The one-dimensional soft-Coulomb model of [He–H–H–H]⁺

Four electrons on a continuous line repel by w(r) = 1/√(r² + 1), in atomic units. Fixed nuclei of charges 2, 1, 1 and 1 at x = −3.75, −1.75, 0.75 and 3.75 attract each with v(x) = −2/√((x + 3.75)² + 1) − 1/√((x + 1.75)² + 1) − 1/√((x − 0.75)² + 1) − 1/√((x − 3.75)² + 1). E is the lowest singlet. Nuclear repulsion is not included.

Bounds, including those on v and orbital energies, are rounded outwards (lower ones down, upper ones up). Gaps come from the printed numbers.

Cutting the line at ±13 with Neumann conditions can only lower E, and v ≥ −0.436 outside. With one, two, three or four electrons out there, their repulsion dropped and the rest bounded as below, the energy is at least −5.482 − 0.436 = −5.918, −4.190 − 2 × 0.436 = −5.062, −2.415 − 3 × 0.436 = −3.723 or −4 × 0.436 = −1.744. So a lower bound for |x| < 13 holds on the whole line, up to −5.918.

At the nuclei, v(−3.75) = −2 − 1/√5 − 1/√21.25 − 1/√57.25 = −2.796, v(−1.75) = −2/√5 − 1 − 1/√7.25 − 1/√31.25 = −2.445, v(0.75) = −2/√21.25 − 1/√7.25 − 1 − 1/√10 = −2.121 and v(3.75) = −2/√57.25 − 1/√31.25 − 1/√10 − 1 = −1.759. Inside the cuts, orbitals 1 to 5 have energies of at least −2.415, −1.982, −1.700, −1.439, −1.190. Dropping w gives E ≥ −2 × 2.415 − 2 × 1.982 = −8.794.

A preliminary trial state gives E ≤ −6.32. Bazley's inequality w ≥ P[P(w + c)⁻¹P]⁻¹P − c holds for any projection P and shift c > 0. If P keeps the orbital products with energy under the cutoff −6.32 + 6c, all others stay at or above −6.32, and a finite matrix gives the bound. Projected singly, the pairs in the orbitals (1,1,2,2), even or odd under exchange, would trade means for harmonic means:
pair | number | ⟨w⟩ | 1/⟨1/(w + 0.02)⟩ − 0.02
(1,1) even | 1 | 0.708 | 0.625
(1,2) odd | 3 | 0.475 − 0.091 ≈ 0.384 | 0.332
(1,2) even | 1 | 0.475 + 0.091 ≈ 0.566 | 0.437
(2,2) even | 1 | 0.543 | 0.406
First order is about −8.794 + 0.708 + 3 × 0.384 + 0.566 + 0.543 ≈ −5.825. The cutoff −6.2 keeps 138 singlets and gives −6.342. The best trial state's main configurations in the first eight orbitals have these uncertified weights.
orbitals | energy | in that matrix's lowest state | in the best trial state
(1,1,2,3) | −2 × 2.415 − 1.982 − 1.700 = −8.512 | 0.3338 | 0.3321
(1,1,2,4) | −2 × 2.415 − 1.982 − 1.439 = −8.251 | 0.3123 | 0.3100
(1,1,2,2) | −2 × 2.415 − 2 × 1.982 = −8.794 | 0.1943 | 0.1913
(1,1,3,4) | −2 × 2.415 − 1.700 − 1.439 = −7.969 | 0.0245 | 0.0258
(1,1,2,5) | −2 × 2.415 − 1.982 − 1.190 = −8.002 | 0.0249 | 0.0244
(1,1,3,3) | −2 × 2.415 − 2 × 1.700 = −8.230 | 0.0224 | 0.0235
(1,2,2,3) | −2.415 − 2 × 1.982 − 1.700 = −8.079 | 0.0195 | 0.0179
all others | – | 0.0683 | 0.0750

Rayleigh–Ritz with walls at ±13 gives upper bounds, and gaps are relative to w's effect, 2.47.
c | cutoff | Neumann states | lower | upper | gap | time
0.02 | −6.2 | 138 | −6.342 | −6.325 | 0.69% | 70 ms
0.15 | −5.42 | 370 | −6.3341 | −6.3277 | 0.26% | 0.14 s
0.3 | −4.52 | 942 | −6.3313 | −6.3285 | 0.11% | 0.46 s
So −6.3313 ≤ E ≤ −6.3285. Removing electrons in turn (the least spin is lowest, by Lieb–Mattis) leaves [He–H–H–H]²⁺ in [−5.48049, −5.47976], costing 0.84801 to 0.85154, then [He–H–H–H]³⁺ in [−4.18949, −4.18947], costing 1.29027 to 1.29102, then [He–H–H–H]⁴⁺ in [−2.41473, −2.41472], costing 1.77474 to 1.77477.

Moving the four nuclei gives:
spacings | nuclear repulsion | that plus E
1, 1.5, 2 | 3.8675 | [−3.6944, −3.6905]
1.5, 2, 2.5 | 3.0232 | [−3.8558, −3.8505]
2, 2.5, 3 | 2.45912 | [−3.8722, −3.8693]
2.5, 3, 3.5 | 2.0644 | [−3.8370, −3.8326]
3.5, 4, 4.5 | 1.5562 | [−3.7397, −3.7304]
So along this path the total has a local minimum between (1.5, 2, 2.5) and (2.5, 3, 3.5).